Rydberg blockade on a 20-site patch of the triangular lattice, at detuning Δ = 0.5

20 atoms sit on a triangular grid of spacing 1 (dots are empty):
   1   .   2
 3   4   5   6
   7   8   9
 .  10  11   .
  12  13  14
15  16  17  18
  19   .  20
A radius of 1.9 blockades 66 pairs. No such pair may be doubly excited. In units of half the Rabi frequency, H = −Σ σˣᵢ − Δk on the allowed configurations, where k counts excited atoms and Δ = 0.5. Bound the lowest energy E₀.

Bounds, including those on Hψ/ψ, ⟨k⟩ and the cliques' levels, are rounded outwards (lower ones down, upper ones up). Widths come from the printed bounds.

Keeping the blockade only inside the cliques {1,3,4,7}, {2,5,6,9}, {8,10,11,13}, {12,15,16,19}, {14,17,18,20} enlarges the space, which can only lower the energy. Each clique is then a superatom whose drive grows as √size, with lowest level −(0.5 + √(0.25 + 4×4))/2 > −2.266, so E₀ ≥ −5×2.266 = −11.33.

Off-diagonal elements are ≤ 0, so E₀ ≥ min Hψ/ψ for any ψ > 0 (Barta). The N(k) configurations with k excitations leave at most F(k) atoms free to be excited. Take ψ = 0.57ᵏ. Then Hψ/ψ (last column) is lowest for an excited set that leaves the most free:
k | N | such a set | its free atoms | F | −k/0.57 − 0.5k − 0.57F ≥
0 | 1 | {} | {1…20} | 20 | −11.4
1 | 20 | {1} | {2,6,8…20} | 15 | −10.81
2 | 124 | {1,2} | {8,10…20} | 12 | −11.35
3 | 290 | {1,2,8} | {12,14…20} | 8 | −11.33
4 | 264 | {1,2,8,15} | {14,17,18,20} | 4 | −11.3
5 | 72 | {1,2,8,12,14} | {} | 0 | −11.28
So this ψ gives E₀ ≥ −11.40. From above, ψ = 0.55ᵏ weights the rows by N×0.3025ᵏ ≈ 1, 6.05, 11.3, 8.03, 2.21, 0.182. The unrounded weights give ⟨k⟩ ≥ 2.171, so E₀ ≤ −(0.5 + 2/0.55)⟨k⟩ ≤ −8.98.

Now let ψ be any function of k. Barta gives E₀ ≥ −11.27 if every ratio r(k) = ψ(k+1)/ψ(k) has F(k)r(k) ≤ 11.27 − 0.5k − k/r(k−1). Rounding each down:
  r(0) = 11.27/20 → 0.5635
  r(1) = (11.27 − 0.5 − 1/0.5635)/15 → 0.59969
  r(2) = (11.27 − 1 − 2/0.59969)/12 → 0.57791
  r(3) = (11.27 − 1.5 − 3/0.57791)/8 → 0.57236
  r(4) = (11.27 − 2 − 4/0.57236)/4 → 0.57034
and finally 11.27 − 2.5 − 5/0.57034 ≈ 0.0033 ≥ 0. This is a tridiagonal eigenproblem with squared off-diagonals (k+1)F(k) = 20, 30, 36, 32, 20. Rayleigh's upper bound replaces F(k) by its mean (k+1)N(k+1)/N(k), giving 20, 2²×124/20 ≈ 24.8, 3²×290/124 ≈ 21.0, 4²×264/290 ≈ 14.6, 5²×72/264 ≈ 6.82.

Barta's and Rayleigh's bounds, each optimized separately, with parameters counted after symmetry and widths relative to the 6.9143 that driving provably gains below −2.5:
  ψ(k), from the two tridiagonal eigenvalues (5 parameters): [−11.2698, −9.0390], 32%
  a factor per excited atom (6 parameters): [−11.3279, −9.3573], 29%
  × a function of k (10 parameters): [−10.5584, −9.3700], 17%
  × a factor per free atom (16 parameters): [−9.7003, −9.4093], 4.2%
  × pair factors at distance 2 in the blockade graph (36 parameters, 0.1 s): [−9.5006, −9.4131], 1.3%
  eigenvector (all 771 configurations): [−9.4144, −9.4143]

Elsewhere ψ(k) gives [−4.07, −3.74] at Δ = −4, [−9.93, −8.01] at Δ = 0, [−16.17, −13.38] at Δ = 2 and [−101.00, −100.34] at Δ = 20. For large Δ the ends approach −5Δ − 20/Δ and −5Δ − 6.82/Δ.